# A lower bound from sets of anticommuting Pauli strings: 6 electrons in 4 orbitals of the acetaldehyde enolate with its H4–C1–C2–O dihedral at 180°

The acetaldehyde enolate (C₂H₃O⁻, SMILES C=C[O-], with its heavy atoms numbered from the left), with its H4–C1–C2–O dihedral at 180°. Bond lengths in Å: C1–C2 1.35; C1–H5 1.08. We keep 6 electrons in 4 localized RHF/6-31G* orbitals, and freeze the other 18. Filled in the mean field: 1 = σ(C1–H5), 2 = p(O), 3 = π(C1–C2). Empty: 4 = σ*(C1–H5). Only the repulsion integrals that round to at least 30 millihartree in size are kept, and the mean field of the others is included in h.

H = Σ h_pq E_pq + ½ Σ (pq|rs) (E_pq E_rs − δ_qr E_ps), where E_pq = a†_p↑ a_q↑ + a†_p↓ a_q↓. It is defined by these rounded integrals, in units of 10 millihartree, with h_pq = h_qp and (pq|rs) = (qp|rs) = (rs|pq). Any others are zero.
h11 = −231, h22 = −183, h33 = −186, h44 = −144, h12 = −1, h14 = −17
(11|11) = 68, (11|22) = 21, (11|33) = 40, (11|44) = 64, (22|22) = 72, (22|33) = 25, (22|44) = 21, (33|33) = 46, (33|44) = 41, (44|44) = 65
(13|13) = 2, (14|14) = 15
(33|14) = 8

Proved bounds are rounded outwards, and the gaps between them come from the printed numbers. Means, estimates and other approximate numbers below are rounded one at a time, so a list of them can miss its exact total in the last digit, and one that shows as zero may just be small. The bounds and gains that are used to compare choices come from unrounded coefficients, so a proof with rounded ones can differ from them. Choices that are combined are tuned again together, so their gains do not simply add.

The aim is to bound the lowest energy E with three up and three down electrons from below, mainly by using which terms of H anticommute.

## Pauli strings

Give each spin orbital a qubit, and write a string as its 4 up qubits, a dot and its 4 down qubits. The Jordan–Wigner mapping turns an occupation into (1 − Z)/2, and a hop a†_p a_q + a†_q a_p into (XZ…ZX + YZ…ZY)/2, running from p to q. With fixed numbers of up and down electrons, exchanging X and Y in a half that has an even number of each, as all of ours do, leaves a string's mean unchanged, and so does exchanging the two halves, in a ground state that is even or odd under reversing all spins. So we may add up the coefficients of such equivalent strings, and later use whichever of them is convenient. Then E is the mean, in that ground state, of
−477.75 + 80.5 ZIII·IIII + 80 IZII·IIII + 58 IIZI·IIII − 7 IIIZ·IIII + 10.5 ZZII·IIII + 19 ZIZI·IIII + 24.5 ZIIZ·IIII + 17 ZIII·ZIII + 10.5 ZIII·IZII + 20 ZIII·IIZI + 32 ZIII·IIIZ + 12.5 IZZI·IIII + 10.5 IZIZ·IIII + 18 IZII·IZII + 12.5 IZII·IIZI + 10.5 IZII·IIIZ + 20.5 IIZZ·IIII + 11.5 IIZI·IIZI + 20.5 IIZI·IIIZ + 16.25 IIIZ·IIIZ − 2 XXII·IIII − 8 XZIX·IIII − 18 XZZX·IIII − 8 XZZX·IIZI + 2 XZXI·XZXI + 15 XZZX·XZZX

Each string P has P² = 1, so 1 ± P = (1 ± P)²/2 is a square. Bounding every string by itself gives E ≥ −477.75 − 544.75 = −1022.5.

## A trial state

H is small enough to diagonalize numerically, so we use the ground state and its energy to choose a short trial state, allowing up to nine configurations and 36 determinants in all. For an upper bound, mix these configurations, where |2220⟩ means a†_1↑ a†_1↓ a†_2↑ a†_2↓ a†_3↑ a†_3↓ acting on the vacuum, and so on:
φ1 = |2220⟩
φ2 = |0222⟩
The determinant |2220⟩ has the energy −2·231 − 2·183 − 2·186 + 68 + 72 + 46 + 4·21 + 4·40 + 4·25 − 2·2 = −674. By the Slater–Condon rules, the lower triangle of ⟨φi|H + 674|φj⟩ is
φ1: 0
φ2: 15, 179
Take ψ = 50 φ1 − 4 φ2. Then ⟨ψ|H + 674|ψ⟩ = −3136 and ⟨ψ|ψ⟩ = 2516, so E ≤ −674 − 3136/2516 ≤ −675.24.

## Using the numbers of electrons

A term c P wastes |c| + c ⟨P⟩, which we work out, like the later slacks and sums of squares, from unrounded means. In ψ, the strings with only Z waste about 296.6, and the others waste 50.6. But the numbers of electrons are fixed, so
M↑ = 2 + ZIII·IIII + IZII·IIII + IIZI·IIII + IIIZ·IIII
is zero. So we can add ½ (M B + B M) for any B, which is the product M B without the pairs of strings that anticommute. Each string in B adds its coefficient to all its products with a single Z, so it can reduce several of them at once. We can also subtract a product (1 ± P)(1 ± P′) of commuting strings, which is a square, and wastes little if one factor nearly vanishes in ψ. We let B have a constant, each single Z and each hop with a nonzero (pq|rr), and allow every product in which P and P′ are single Z, or are ZZ that share a Z. We expect good multiples to cancel the strings whose signs are wrong for ψ, and to leave large ones with the right sign, as the next step will need those. To find the multiples, we don't use ψ, but look ahead, and tune them for a high bound together with sets of anticommuting strings of any size, with a small penalty on the products. We keep those multiples throughout, though others may suit single strings or pairs better. With multiples that were tuned numerically, together with anticommuting sets, adding
M↑ (3.5 − ZIII·IIII − 10.5 IZII·IIII − 18 IIZI·IIII − 17 IIII·ZIII − 11.25 IIII·IZII − 11.5 IIII·IIZI + 0.25 IIII·IIIZ + 6 XZZX·IIII)
and subtracting
2.25(1 + IZII·IIII)(1 + IIII·IZII) + 0.5(1 + IZII·IIII)(1 − IIII·IIIZ) + 1.25(1 − IIIZ·IIII)(1 − IIII·IIIZ) + 15.25(1 + ZIIZ·IIII)(1 + ZIII·IIIZ) + 4.5(1 − IZZI·IIII)(1 + IZII·IZII)
leaves the constant −524 and these strings.

| string | coefficient | mean in ψ |
| --- | --- | --- |
| ZIII·IIII | 48 | −0.99 |
| IZII·IIII | 35 | −1.00 |
| IIZI·IIII | 2.5 | −1.00 |
| ZZII·IIII | −1 | 0.99 |
| ZIIZ·IIII | 8.25 | −1.00 |
| ZIII·IZII | −17.75 | 0.99 |
| ZIII·IIZI | −8.5 | 0.99 |
| IZZI·IIII | −11.5 | 1.00 |
| IZII·IIZI | −5.75 | 1.00 |
| IIZZ·IIII | 2.5 | −0.99 |
| IIZI·IIIZ | 9.25 | −0.99 |
| XXII·IIII | −2 | 0.00 |
| XZIX·IIII | −2 | 0.00 |
| XIZX·IIII | 6 | 0.00 |
| XZZX·IIII | −6 | 0.00 |
| XZZX·IIZI | −8 | 0.00 |
| XZXI·XZXI | 2 | 0.00 |
| XZZX·XZZX | 15 | −0.16 |

The products waste about 0.0. Now the strings with only Z waste about 1.1 and the others 38.6, and bounding each by itself gives E ≥ −524 − 191 = −715.

## Pairs of anticommuting strings

Two strings anticommute when the number of places at which they have different letters, neither of them I, is odd. If all the strings in A = Σ c P anticommute with each other, their cross terms cancel and A² = Σ c². So for any r ≥ √(Σ c²), r + A ≥ (r + A)²/2r ≥ 0, and the whole set costs r in place of Σ |c|. We take r to be that root, rounded up. A small term x that joins a large term z then adds only about x²/2z. So we expect a string whose mean is small to do best with a partner that is large and already has the right sign. A large string can be divided among several sets, and it is best divided in proportion to the sizes of its partners.

Searching numerically through the 57 inequivalent pairs for the best bound, and then dropping any that add little, gives these.

| set | r | slack in ψ |
| --- | --- | --- |
| 35 IZII·IIII − 2 XXII·IIII | 35.06 | 0.06 |
| −4.4 ZIII·IZII − 2 XZIX·IIII | 4.84 | 0.50 |
| −13.35 ZIII·IZII + 6 YIZY·IIII | 14.64 | 1.46 |
| 14.1 ZIII·IIII − 6 XZZX·IIII | 15.33 | 1.41 |
| 18.8 ZIII·IIII − 8 XZZX·IIZI | 20.44 | 1.88 |
| −5.75 IZII·IIZI + 2 XZXI·XZXI | 6.09 | 0.34 |
| −8.5 ZIII·IIZI + 3.6 XZZX·XZZX | 9.24 | 0.28 |
| 15.1 ZIII·IIII + 6.4 XZZX·YZZY | 16.41 | 0.48 |
| 2.5 IIZZ·IIII + 1.1 XZZX·YZZY | 2.74 | 0.10 |
| 9.25 IIZI·IIIZ + 3.9 XZZX·YZZY | 10.04 | 0.29 |

That leaves, outside any set,
2.5 IIZI·IIII − ZZII·IIII + 8.25 ZIIZ·IIII − 11.5 IZZI·IIII
whose sizes add up to 23.25, with a slack of about 0.01 in ψ.
Hence E ≥ −524 − 35.06 − 4.84 − 14.64 − 15.33 − 20.44 − 6.09 − 9.24 − 16.41 − 2.74 − 10.04 − 23.25 = −682.08.

Repeating the numerical search, with sets of any size, and rounding the shares gives a bound of about −681.98 (computed, not proved). That closes no more than about a tenth of the gap to the upper bound, so we keep the pairs.

## Result

So −682.08 ≤ E ≤ −675.24 is proved for this Hamiltonian. The window is 6.84 wide (about 68 millihartree). Diagonalizing in floating point gives E ≈ −675.26, which isn't part of the proof.

# The same method for one C–H σ bond and two lone pairs of the acetaldehyde enolate with its H4–C1–C2–O dihedral at 95°

The acetaldehyde enolate (C₂H₃O⁻, SMILES C=C[O-], with its heavy atoms numbered from the left), turned about its C1–C2 bond so that the dihedral H4–C1–C2–O is 95° (from 180°). Bond lengths in Å: C1–H5 1.08. We keep 6 electrons in 4 localized RHF/6-31G* orbitals, and freeze the other 18. Filled in the mean field: 1 = σ(C1–H5), 2 = p(O), 3 = p(C1). Empty: 4 = σ*(C1–H5). Only the repulsion integrals that round to at least 30 millihartree in size are kept, and the mean field of the others is included in h.

H = Σ h_pq E_pq + ½ Σ (pq|rs) (E_pq E_rs − δ_qr E_ps), where E_pq = a†_p↑ a_q↑ + a†_p↓ a_q↓. It is defined by these rounded integrals, in units of 10 millihartree, with h_pq = h_qp and (pq|rs) = (qp|rs) = (rs|pq). Any others are zero.
h11 = −229, h22 = −184, h33 = −182, h44 = −145, h13 = 1, h14 = −19, h23 = −3
(11|11) = 66, (11|22) = 19, (11|33) = 44, (11|44) = 63, (22|22) = 75, (22|33) = 23, (22|44) = 19, (33|33) = 50, (33|44) = 45, (44|44) = 65
(13|13) = 3, (14|14) = 15
(33|14) = 9

The aim is to bound the lowest energy E with three up and three down electrons from below, mainly by using which terms of H anticommute.

## Pauli strings

Give each spin orbital a qubit, and write a string as its 4 up qubits, a dot and its 4 down qubits. With fixed numbers of up and down electrons, exchanging X and Y in a half that has an even number of each, as all of ours do, leaves a string's mean unchanged, and so does exchanging the two halves, in a ground state that is even or odd under reversing all spins. So we may add up the coefficients of such equivalent strings, and later use whichever of them is convenient. Then E is the mean, in that ground state, of
−472 + 79 ZIII·IIII + 85.5 IZII·IIII + 46.5 IIZI·IIII − 7 IIIZ·IIII + 9.5 ZZII·IIII + 20.5 ZIZI·IIII + 24 ZIIZ·IIII + 16.5 ZIII·ZIII + 9.5 ZIII·IZII + 22 ZIII·IIZI + 31.5 ZIII·IIIZ + 11.5 IZZI·IIII + 9.5 IZIZ·IIII + 18.75 IZII·IZII + 11.5 IZII·IIZI + 9.5 IZII·IIIZ + 22.5 IIZZ·IIII + 12.5 IIZI·IIZI + 22.5 IIZI·IIIZ + 16.25 IIIZ·IIIZ + 2 XZXI·IIII − 9 XZIX·IIII − 20 XZZX·IIII − 9 XZZX·IIZI − 6 IXXI·IIII + 3 XZXI·XZXI + 15 XZZX·XZZX

Bounding every string by itself gives E ≥ −472 − 550 = −1022.

## A trial state

H is small enough to diagonalize numerically, so we use the ground state and its energy to choose a short trial state, allowing up to nine configurations and 36 determinants in all. For an upper bound, mix these configurations, where |2220⟩ means a†_1↑ a†_1↓ a†_2↑ a†_2↓ a†_3↑ a†_3↓ acting on the vacuum, and so on:
φ1 = |2220⟩
φ2 = |0222⟩
The determinant |2220⟩ has the energy −2·229 − 2·184 − 2·182 + 66 + 75 + 50 + 4·19 + 4·44 + 4·23 − 2·3 = −661. By the Slater–Condon rules, the lower triangle of ⟨φi|H + 661|φj⟩ is
φ1: 0
φ2: 15, 177
Take ψ = 10 φ1 − φ2. Then ⟨ψ|H + 661|ψ⟩ = −123 and ⟨ψ|ψ⟩ = 101, so E ≤ −661 − 123/101 ≤ −662.21.

## Using the numbers of electrons

A term c P wastes |c| + c ⟨P⟩, which we work out, like the later slacks and sums of squares, from unrounded means. In ψ, the strings with only Z waste about 298.8, and the others waste 61.0. But the numbers of electrons are fixed, so
M↑ = 2 + ZIII·IIII + IZII·IIII + IIZI·IIII + IIIZ·IIII
is zero. So we can add ½ (M B + B M) for any B, which is the product M B without the pairs of strings that anticommute. With multiples that were tuned numerically, together with anticommuting sets, adding
M↑ (33.25 − 13.5 ZIII·IIII − 4.5 IZII·IIII − 7 IIZI·IIII − 5 IIIZ·IIII − 16.5 IIII·ZIII − 11.25 IIII·IZII − 12.5 IIII·IIZI − 9.5 IIII·IIIZ + 7.5 XZZX·IIII)
and subtracting
7.5(1 + IZII·IIII)(1 + IIII·IZII) + 1.25(1 + IZII·IIII)(1 − IIII·IIIZ) + 0.75(1 − IIIZ·IIII)(1 − IIII·IIIZ) + 5.5(1 + ZIIZ·IIII)(1 + ZIII·IIIZ) + 10(1 − IZII·IIZI)(1 − IZII·IIIZ) + 0.5(1 + IIZZ·IIII)(1 + IIZI·IIIZ)
leaves the constant −461 and these strings.

| string | coefficient | mean in ψ |
| --- | --- | --- |
| ZIII·IIII | 52.25 | −0.98 |
| IZII·IIII | 71 | −1.00 |
| IIZI·IIII | 40.75 | −1.00 |
| ZZII·IIII | −8.5 | 0.98 |
| ZIII·IZII | −18.25 | 0.98 |
| ZIII·IIZI | −7 | 0.98 |
| IZII·IIZI | −2.25 | 1.00 |
| XZXI·IIII | 2 | 0.00 |
| XZIX·IIII | −1.5 | 0.00 |
| XIZX·IIII | 7.5 | 0.00 |
| XZZX·IIII | −5 | 0.00 |
| XZZX·IIZI | −9 | 0.00 |
| IXXI·IIII | −6 | 0.00 |
| XZXI·XZXI | 3 | 0.00 |
| XZZX·XZZX | 15 | −0.20 |

The products waste about 0.0. Now the strings with only Z waste about 1.7 and the others 46.0, and bounding each by itself gives E ≥ −461 − 249 = −710.

## Pairs of anticommuting strings

Searching numerically through the 52 inequivalent pairs for the best bound, and then dropping any that add little, gives these.

| set | r | slack in ψ |
| --- | --- | --- |
| 16.3 IIZI·IIII + 2 XZXI·IIII | 16.43 | 0.13 |
| 3.4 ZIII·IIII − 1.5 YZIY·IIII | 3.72 | 0.39 |
| 17 ZIII·IIII + 7.5 XIZX·IIII | 18.59 | 1.93 |
| 11.4 ZIII·IIII − 5 XZZX·IIII | 12.45 | 1.28 |
| 20.45 ZIII·IIII − 9 XZZX·IIZI | 22.35 | 2.30 |
| 71 IZII·IIII − 6 IXXI·IIII | 71.26 | 0.26 |
| 24.45 IIZI·IIII + 3 XZXI·XZXI | 24.64 | 0.19 |
| −8.5 ZZII·IIII + 3.8 XZZX·XZZX | 9.32 | 0.24 |
| −18.25 ZIII·IZII + 8.1 XZZX·XZZX | 19.97 | 0.48 |
| −7 ZIII·IIZI + 3.1 XZZX·XZZX | 7.66 | 0.18 |

That leaves, outside any set,
−2.25 IZII·IIZI
whose sizes add up to 2.25, with a slack of about 0.00 in ψ.
Hence E ≥ −461 − 16.43 − 3.72 − 18.59 − 12.45 − 22.35 − 71.26 − 24.64 − 9.32 − 19.97 − 7.66 − 2.25 = −669.64.

Repeating the numerical search, with sets of any size, and rounding the shares gives a bound of about −669.47 (computed, not proved). That closes no more than about a tenth of the gap to the upper bound, so we keep the pairs.

## Result

So −669.64 ≤ E ≤ −662.21 is proved for this Hamiltonian. The window is 7.43 wide (about 74 millihartree). Diagonalizing in floating point gives E ≈ −662.28, which isn't part of the proof.

# The same method for 4 electrons in 4 orbitals of dinitrogen tetroxide with its N2–N4 bond stretched to 3.55 Å

Dinitrogen tetroxide (N₂O₄, SMILES O=[N+]([O-])[N+](=O)[O-], with its heavy atoms numbered from the left), with its N2–N4 bond stretched from 1.71 to 3.55 Å. It lies in the yz plane. Bond lengths in Å: O1–N2, N2–O3, N4–O5, N4–O6 1.18. We keep 4 electrons in 4 localized RHF/6-31G orbitals, and freeze the other 42. Filled in the mean field: 1 = σ(N2–N4), 2 = πx(N2–O3). Empty: 3 = p(O1) − sp(N2) + p(O3) + sp(N4) + p(O5) + p(O6), 4 = πx*(O1–N2–O3). Only the repulsion integrals that round to at least 30 millihartree in size are kept, and the mean field of the others is included in h.

H = Σ h_pq E_pq + ½ Σ (pq|rs) (E_pq E_rs − δ_qr E_ps), where E_pq = a†_p↑ a_q↑ + a†_p↓ a_q↓. It is defined by these rounded integrals, in units of 10 millihartree, with h_pq = h_qp and (pq|rs) = (qp|rs) = (rs|pq). Any others are zero.
h11 = −179, h22 = −175, h33 = −132, h44 = −126, h13 = 3, h24 = −5
(11|11) = 56, (11|22) = 22, (11|33) = 37, (11|44) = 25, (22|22) = 64, (22|33) = 29, (22|44) = 49, (33|33) = 35, (33|44) = 33, (44|44) = 57
(13|13) = 13, (24|24) = 14
(11|13) = 14, (11|24) = −3, (22|13) = −9, (22|24) = 11, (44|13) = −11, (44|24) = −5

The aim is to bound the lowest energy E with two up and two down electrons from below, mainly by using which terms of H anticommute.

## Pauli strings

Give each spin orbital a qubit, and write a string as its 4 up qubits, a dot and its 4 down qubits. With fixed numbers of up and down electrons, exchanging X and Y in a half that has an even number of each, as all of ours do, leaves a string's mean unchanged, and so does exchanging the two halves, in a ground state that is even or odd under reversing all spins. So we may add up the coefficients of such equivalent strings, and later use whichever of them is convenient. Then E is the mean, in that ground state, of
−377.5 + 73.5 ZIII·IIII + 50 IZII·IIII + 22 IIZI·IIII − 2.5 IIIZ·IIII + 11 ZZII·IIII + 12 ZIZI·IIII + 12.5 ZIIZ·IIII + 14 ZIII·ZIII + 11 ZIII·IZII + 18.5 ZIII·IIZI + 12.5 ZIII·IIIZ + 14.5 IZZI·IIII + 17.5 IZIZ·IIII + 16 IZII·IZII + 14.5 IZII·IIZI + 24.5 IZII·IIIZ + 16.5 IIZZ·IIII + 8.75 IIZI·IIZI + 16.5 IIZI·IIIZ + 14.25 IIIZ·IIIZ + 9 XIXI·IIII − 20 XZXI·IIII + 11 XZXZ·IIII − 14 XZXI·ZIII + 9 XZXI·IZII + 11 XZXI·IIIZ − 10 IXZX·IIII + 3 ZXZX·IIII + 3 IXZX·ZIII − 11 IXZX·IZII + 5 IXZX·IIIZ + 13 XZXI·XZXI + 14 IXZX·IXZX

Bounding every string by itself gives E ≥ −377.5 − 515.5 = −893.

## A trial state

H is small enough to diagonalize numerically, so we use the ground state and its energy to choose a short trial state, allowing up to nine configurations and 36 determinants in all. For an upper bound, mix these configurations, where |2↑0↓⟩ means a†_1↑ a†_1↓ a†_2↑ a†_4↓ acting on the vacuum, and so on:
φ1 = |2200⟩
φ2 = |2002⟩
φ3 = |0220⟩
φ4 = |2↑0↓⟩ − |2↓0↑⟩
The determinant |2200⟩ has the energy −2·179 − 2·175 + 56 + 64 + 4·22 = −500. By the Slater–Condon rules, the lower triangle of ⟨φi|H + 500|φj⟩ is
φ1: 0
φ2: 14, 103
φ3: 13, 0, 101
φ4: 0, −32, 0, 108
Take ψ = 50 φ1 − 7 φ2 − 6 φ3 − 2 φ4. Then ⟨ψ|H + 500|ψ⟩ = −9381 and ⟨ψ|ψ⟩ = 2593, so E ≤ −500 − 9381/2593 ≤ −503.61.

## Using the numbers of electrons

A term c P wastes |c| + c ⟨P⟩, which we work out, like the later slacks and sums of squares, from unrounded means. In ψ, the strings with only Z waste about 263.5, and the others waste 125.9. But the numbers of electrons are fixed, so
M↑ = ZIII·IIII + IZII·IIII + IIZI·IIII + IIIZ·IIII
is zero. So we can add ½ (M B + B M) for any B, which is the product M B without the pairs of strings that anticommute. With multiples that were tuned numerically, together with anticommuting sets, adding
M↑ (−29.75 − 2.5 ZIII·IIII − 4.75 IZII·IIII − 8.25 IIZI·IIII − 8.25 IIIZ·IIII − 11 IIII·ZIII − 12.25 IIII·IZII − 7.5 IIII·IIZI − 12.25 IIII·IIIZ − 9 XZXI·IIII)
and subtracting
3.75(1 + ZIII·IIII)(1 + IZII·IIII) + 3(1 + ZIII·IIII)(1 + IIII·ZIII) + 10.75(1 + ZIII·IIII)(1 − IIII·IIIZ) + 3.75(1 + IZII·IIII)(1 + IIII·IZII) + 5.25(1 + IZII·IIII)(1 − IIII·IIZI) + 1.25(1 − IIZI·IIII)(1 − IIII·IIZI) + 2(1 − IIIZ·IIII)(1 − IIII·IIIZ)
leaves the constant −431 and these strings.

| string | coefficient | mean in ψ |
| --- | --- | --- |
| ZIII·IIII | 23.25 | −0.97 |
| IZII·IIII | 3.75 | −0.96 |
| IIIZ·IIII | −17.5 | 0.96 |
| ZIZI·IIII | 1.25 | −1.00 |
| ZIIZ·IIII | 1.75 | −0.93 |
| ZIII·IZII | −12.25 | 0.93 |
| IZZI·IIII | 1.5 | −0.93 |
| IZIZ·IIII | 4.5 | −1.00 |
| IIZI·IIIZ | −3.25 | 0.93 |
| XZXI·IIII | −20 | 0.00 |
| XZXZ·IIII | 2 | 0.00 |
| XZXI·ZIII | −14 | 0.00 |
| XZXI·IZII | 9 | 0.00 |
| XZXI·IIIZ | 11 | 0.00 |
| IXZX·IIII | −10 | −0.07 |
| ZXZX·IIII | 3 | 0.07 |
| IXZX·ZIII | 3 | 0.07 |
| IXZX·IZII | −11 | 0.09 |
| IXZX·IIIZ | 5 | −0.09 |
| XZXI·XZXI | 13 | −0.23 |
| IXZX·IXZX | 14 | −0.27 |

The products waste about 0.7. Now the strings with only Z waste about 2.8 and the others 107.9, and bounding each by itself gives E ≥ −431 − 184 = −615.

## Pairs of anticommuting strings

Searching numerically through the 100 inequivalent pairs for the best bound, and then dropping any that add little, gives these.

| set | r | slack in ψ |
| --- | --- | --- |
| 10.4 ZIII·IIII − 10.5 XZXI·IIII | 14.78 | 4.67 |
| −3.25 IIZI·IIIZ − 3.3 XZXI·IIII | 4.64 | 1.61 |
| −12.25 ZIII·IZII + 11 XZXI·IIIZ | 16.47 | 5.06 |
| −11.6 IIIZ·IIII − 10 IXZX·IIII | 15.32 | 4.86 |
| −3 XZXI·IIII + 3 ZXZX·IIII | 4.25 | 4.45 |
| −5.9 IIIZ·IIII − 5.1 IXZX·IZII | 7.8 | 1.69 |
| −3.2 XZXI·IIII − 3.1 ZIII·XZXI | 4.46 | 4.46 |
| 2 XZXZ·IIII − 2 ZIII·XZXI | 2.83 | 2.83 |
| −8.9 XZXI·ZIII + 9 IZII·XZXI | 12.66 | 12.66 |
| 2.6 IXZX·IIIZ + 3 ZIII·IXZX | 3.97 | 3.94 |
| 12.85 ZIII·IIII + 13 XZXI·XZXI | 18.28 | 2.78 |
| 3.75 IZII·IIII + 4.3 IXZX·IXZX | 5.71 | 0.97 |
| −5.9 IXZX·IZII + 6.9 IXZX·IXZX | 9.08 | 6.72 |
| 2.4 IXZX·IIIZ + 2.8 IXZX·IXZX | 3.69 | 2.73 |

That leaves, outside any set,
1.25 ZIZI·IIII + 1.75 ZIIZ·IIII + 1.5 IZZI·IIII + 4.5 IZIZ·IIII
whose sizes add up to 9, with a slack of about 0.22 in ψ.
Hence E ≥ −431 − 14.78 − 4.64 − 16.47 − 15.32 − 4.25 − 7.8 − 4.46 − 2.83 − 12.66 − 3.97 − 18.28 − 5.71 − 9.08 − 3.69 − 9 = −563.94.

## Larger sets

The same square shows that the means of anticommuting strings obey the uncertainty relation Σ ⟨P⟩² ≤ 1. The bound above, with its best shares, would be reached if each string had the mean −c/r of its set, or ±1 outside any set. A larger set can help only if those means break the relation. Repeat the numerical search, with sets of any size. Its result includes ten larger sets. The table has the three with the largest r, and for comparison four random sets, cut to their three largest strings. The last column is what each would add alone to the pairs' bound (computed, not proved).

| source | strings | means that reach the bound | their sum of squares | the same sum in ψ | gain |
| --- | --- | --- | --- | --- | --- |
| the search | ZIII·IIII, XZXI·ZIII, XZXI·XZXI | −0.70, 0.70, −0.71 | 1.49 | 1.00 | 3.4 |
| the search | ZIII·IZII, XZXI·IIIZ, IZII·IXZX, IXZX·IXZX | 0.74, −0.67, 0.65, −0.76 | 2.00 | 0.95 | 8.6 |
| the search | ZIII·IZII, XZXI·ZIII, ZIII·IXZX, XZXI·XZXI | 0.74, 0.70, −0.76, −0.71 | 2.13 | 0.93 | 3.6 |
| random | ZIII·IZII, IZII·IXZX, IXZX·IXZX | 0.74, 0.65, −0.76 | 1.55 | 0.95 | 2.3 |
| random | IIZI·IIIZ, XZXZ·IIII, ZIII·IXZX | 0.70, −0.71, −0.76 | 1.57 | 0.87 | 1.1 |
| random | XZXZ·IIII, IXZX·IIIZ, ZIII·IXZX | −0.71, −0.65, −0.76 | 1.51 | 0.01 | 0.9 |
| random | XZXZ·IIII, IXZX·IIIZ, IXZX·IXZX | −0.71, −0.65, −0.76 | 1.51 | 0.08 | 1.0 |

In full, that search gives these sets.

| set | r | slack in ψ |
| --- | --- | --- |
| 15.15 ZIII·IIII − 20 XZXI·IIII | 25.1 | 10.37 |
| −8.5 IIIZ·IIII − 6 IXZX·IIII | 10.41 | 2.66 |
| −2.9 XZXI·ZIII + 3 ZXZX·IIII + 3.7 IIIZ·XZXI | 5.58 | 5.78 |
| −3.25 IIZI·IIIZ + 4.5 XZXI·IZII − 4 IIII·IXZX | 6.85 | 4.09 |
| 8.1 ZIII·IIII − 6.9 XZXI·ZIII + 8.1 XZXI·XZXI | 13.38 | 3.63 |
| −3.8 ZIII·IZII − 4.2 XZXI·ZIII + 3 ZIII·IXZX + 4.9 XZXI·XZXI | 8.07 | 3.60 |
| −6.1 IIIZ·IIII − 3.2 IXZX·IZII + 2.8 IXZX·IXZX | 7.44 | 0.56 |
| 3.75 IZII·IIII + 2 IXZX·IIIZ + 1.8 IXZX·IXZX | 4.62 | 0.37 |
| −2.9 IIIZ·IIII + 1.6 IXZX·IIIZ + 1.4 IXZX·IXZX | 3.6 | 0.30 |
| 1.75 ZIIZ·IIII + 2 XZXZ·IIII + 1.4 IXZX·IIIZ + 1.2 IXZX·IXZX | 3.24 | 1.17 |
| −3.2 ZIII·IZII + 4.5 XZXI·IZII − 2.9 IZII·IXZX + 2.6 IXZX·IXZX | 6.76 | 2.83 |
| −5.25 ZIII·IZII + 7.3 XZXI·IIIZ − 4.9 IZII·IXZX + 4.2 IXZX·IXZX | 11.07 | 4.63 |

That leaves, outside any set,
1.25 ZIZI·IIII + 1.5 IZZI·IIII + 4.5 IZIZ·IIII
whose sizes add up to 7.25, with a slack of about 0.10 in ψ.
Hence E ≥ −431 − 25.1 − 10.41 − 5.58 − 6.85 − 13.38 − 8.07 − 7.44 − 4.62 − 3.6 − 3.24 − 6.76 − 11.07 − 7.25 = −544.37.

## Result

So −544.37 ≤ E ≤ −503.61 is proved for this Hamiltonian. The window is 40.76 wide (about 408 millihartree). Diagonalizing in floating point gives E ≈ −503.74, which isn't part of the proof.